A correlation in the repulsive lattice gas on the triangular lattice

The infinite triangular lattice has a site at each integer (x,y). Bonds join sites that differ by (1,0), (0,1) or (1,−1). Each site holds n = 0 or 1 particles. The Boltzmann weight has a factor (2/3)^(nᵢnⱼ) for each bond and (1/2)^nᵢ for each site. Bound ⟨nᵢnⱼ⟩ on sites (0,0) and (1,−1), averaged over the lattice's symmetries, in any periodic Gibbs state.

Bounds are rounded outwards (lower ones down, upper ones up), and the gaps between them come from the printed numbers.

Averaging over lattice symmetries keeps a state Gibbs. In a Gibbs state any finite set of free sites has Boltzmann probabilities given its boundary (the Dobrushin–Lanford–Ruelle equations), but the boundary's distribution is unknown. So any quantity's average lies between its least and greatest conditional mean, and terms that average to zero by symmetry may be added to it first. The tables give these conditional means, with one boundary state for each distinct row of means, and in each ⟨X⟩ is the wanted average.

Let site 0 = (0,0) be free, with the boundary 1 = (1,0), 2 = (−1,0), 3 = (0,1), 4 = (0,−1), 5 = (1,−1), 6 = (−1,1). Take X = (n₀n₁ + n₀n₂ + n₀n₃ + n₀n₄ + n₀n₅ + n₀n₆)/6, Y = n₀, V = (n₁ + n₂ + n₃ + n₄ + n₅ + n₆)/6 and W = (n₁n₃ + n₁n₅ + n₂n₄ + n₂n₆ + n₃n₆ + n₄n₅)/6. By symmetry ⟨Y⟩ = ⟨V⟩ and ⟨X⟩ = ⟨W⟩.
boundary | odds 0:1 | X | Y | V | W | X + (4/47)(Y − V) − (7/99)(X − W) | X + (2/25)(Y − V)
000000 | 2:1 | 0 | 1/3 | 0 | 0 | 0.0284 | 0.027
000001 | 3:1 | 1/24 | 1/4 | 1/6 | 0 | 0.046 | 0.048
000011 | 9:2 | 2/33 | 2/11 | 1/3 | 0 | 0.043 | 8/165
000110 | 9:2 | 2/33 | 2/11 | 1/3 | 1/6 | 0.055 | 8/165
000111 | 27:4 | 2/31 | 4/31 | 1/2 | 1/6 | 0.040 | 0.035
001111 | 81:8 | 16/267 | 8/89 | 2/3 | 1/3 | 0.030 | 0.014
010101 | 27:4 | 2/31 | 4/31 | 1/2 | 1/3 | 0.052 | 0.035
010111 | 81:8 | 16/267 | 8/89 | 2/3 | 1/2 | 0.042 | 0.014
011010 | 27:4 | 2/31 | 4/31 | 1/2 | 0 | 0.0284 | 0.035
011111 | 243:16 | 40/777 | 16/259 | 5/6 | 2/3 | 0.029 | −0.010
111111 | 729:32 | 32/761 | 32/761 | 1 | 1 | 0.02826 | −0.035
X + (4/47)(Y − V) − (7/99)(X − W) is least at 111111, so ⟨X⟩ ≥ 0.0282. X + (2/25)(Y − V) is greatest at 000011 and 000110, so ⟨X⟩ ≤ 8/165.

Let sites 0 = (0,0) and 1 = (0,1) be free, with the boundary 2 = (1,0), 3 = (−1,0), 4 = (0,−1), 5 = (1,−1), 6 = (−1,1), 7 = (1,1), 8 = (0,2), 9 = (−1,2). Take X = n₀n₁, Y = (n₀ + n₁)/2, V = (n₂ + n₃ + n₄ + n₅ + n₆ + n₇ + n₈ + n₉)/8 and W = (n₀n₂ + n₀n₆ + n₁n₂ + n₁n₆)/4. By symmetry ⟨Y⟩ = ⟨V⟩ and ⟨X⟩ = ⟨W⟩.
boundary | odds 00:01:10:11 | X | Y | V | W | X − (2/25)(Y − V) − (1/14)(X − W) | X − (3/73)(Y − V) − (7/41)(X − W)
00000000 | 6:3:3:1 | 1/13 | 4/13 | 0 | 0 | 0.047 | 0.051145
00000001 | 18:6:9:2 | 2/35 | 19/70 | 1/8 | 0 | 0.041 | 0.041
00000011 | 54:12:27:4 | 4/97 | 47/194 | 1/4 | 0 | 0.0389 | 0.035
00000111 | 162:24:81:8 | 8/275 | 11/50 | 3/8 | 0 | 0.039 | 0.030
00001000 | 27:9:9:2 | 2/47 | 11/47 | 1/8 | 11/94 | 0.039 | 0.051
00001001 | 81:18:27:4 | 2/65 | 53/260 | 1/4 | 53/520 | 0.040 | 0.045
00001011 | 243:36:81:8 | 1/46 | 133/736 | 3/8 | 0.090 | 0.042 | 0.041
00001111 | 729:72:243:16 | 4/265 | 0.164 | 1/2 | 0.082 | 0.047 | 0.040
00010001 | 27:9:9:2 | 2/47 | 11/47 | 1/4 | 0 | 0.041 | 0.036
00010011 | 81:18:27:4 | 2/65 | 53/260 | 3/8 | 0 | 0.042 | 0.033
00010111 | 243:36:81:8 | 1/46 | 133/736 | 1/2 | 0 | 0.046 | 0.031
00011001 | 243:54:54:8 | 8/359 | 62/359 | 3/8 | 31/359 | 0.043 | 0.042
00011011 | 729:108:162:16 | 16/1015 | 0.149 | 1/2 | 0.074 | 0.048 | 0.040
00011111 | 2187:216:486:32 | 32/2921 | 0.131 | 5/8 | 0.066 | 0.054 | 0.041
00110011 | 243:54:54:8 | 8/359 | 62/359 | 1/2 | 0 | 0.047 | 0.032
00110111 | 729:108:162:16 | 16/1015 | 0.149 | 5/8 | 0 | 0.053 | 0.033
00111011 | 2187:324:324:32 | 32/2867 | 0.124 | 5/8 | 0.062 | 0.055 | 0.040
00111111 | 6561:648:972:64 | 64/8245 | 0.106 | 3/4 | 0.053 | 0.063 | 0.042
01110111 | 2187:324:324:32 | 32/2867 | 0.124 | 3/4 | 0 | 0.060 | 0.035
01111111 | 19683:1944:1944:128 | 0.005 | 0.087 | 7/8 | 0.044 | 0.071 | 0.044
10001000 | 243:54:54:8 | 8/359 | 62/359 | 1/4 | 62/359 | 0.039 | 0.051
10001001 | 729:108:162:16 | 16/1015 | 0.149 | 3/8 | 0.149 | 0.043 | 0.048
10001011 | 2187:216:486:32 | 32/2921 | 0.131 | 1/2 | 0.131 | 0.049 | 0.047
10001111 | 6561:432:1458:64 | 64/8515 | 0.118 | 5/8 | 0.118 | 0.056 | 0.047
10011001 | 2187:324:324:32 | 32/2867 | 0.124 | 1/2 | 0.124 | 0.049 | 0.046
10011011 | 6561:648:972:64 | 64/8245 | 0.106 | 5/8 | 0.106 | 0.056 | 0.046
10011111 | 19683:1296:2916:128 | 0.005 | 0.093 | 3/4 | 0.093 | 0.064 | 0.047
10111011 | 19683:1944:1944:128 | 0.0054 | 0.0874 | 3/4 | 0.0874 | 0.064 | 0.047
10111111 | 59049:3888:5832:256 | 0.004 | 0.074 | 7/8 | 0.074 | 0.073 | 0.049
11111111 | 177147:11664:11664:512 | 0.003 | 0.061 | 1 | 0.061 | 0.082 | 0.051
X − (2/25)(Y − V) − (1/14)(X − W) is least at 00000011, so ⟨X⟩ ≥ 0.0389. X − (3/73)(Y − V) − (7/41)(X − W) is greatest at 00000000, so ⟨X⟩ ≤ 0.0512.

Using every such identity gives a linear program for the boundary states' probabilities. Each row below adds one set of free sites, which replaces any that it contains. Gaps are relative to |⟨nᵢnⱼ⟩|, which is 0.0421 at the last row's midpoint.
region added | unknowns | ⟨nᵢnⱼ⟩ ≥ | ⟨nᵢnⱼ⟩ ≤ | gap | time
each single site | 13 | 0.028 | 0.049 | 50% | 0.01 s
(0,0), (0,1) | 84 | 0.0413 | 0.0435 | 5.2% | 0.02 s
(0,0), (1,0), (0,1) | 104 | 0.0416 | 0.0435 | 4.5% | 0.03 s
(0,0), (0,1), (0,2) | 392 | 0.04195 | 0.04221 | 0.62% | 0.4 s
(1,−1), (0,0), (1,0), (0,1) | 576 | 0.04195 | 0.04220 | 0.59% | 0.7 s
(0,0), (1,0), (0,1), (1,1), (0,2) | 1,056 | 0.04195 | 0.04217 | 0.52% | 5 s
(0,0), (1,0), (2,0), (0,1), (1,1), (0,2) | 720 | 0.04195 | 0.04217 | 0.52% | 2 s
(1,−1), (2,−1), (0,0), (1,0), (2,0), (0,1), (1,1) | 1,134 | 0.04195 | 0.04217 | 0.52% | 9 s

In row 3, the range is [0.0051, 0.0671] from one region and its own symmetries alone, [0.0404, 0.0524] with identities between single sites and [0.0412, 0.0435] with those between pairs. The largest shifts, in total variation, that each neighbour alone can cause in a site's distribution sum to as much as 6×1/12 = 0.500, so Dobrushin's criterion proves the Gibbs state unique. With the weight (2/3)^(nᵢnⱼ) changed to w^(nᵢnⱼ), row 3 gives [0.0140, 0.0168] at w = 1/3, [0.0252, 0.0277] at w = 1/2, [0.0611, 0.0622] at w = 4/5 and [0.0761, 0.0767] at w = 7/8.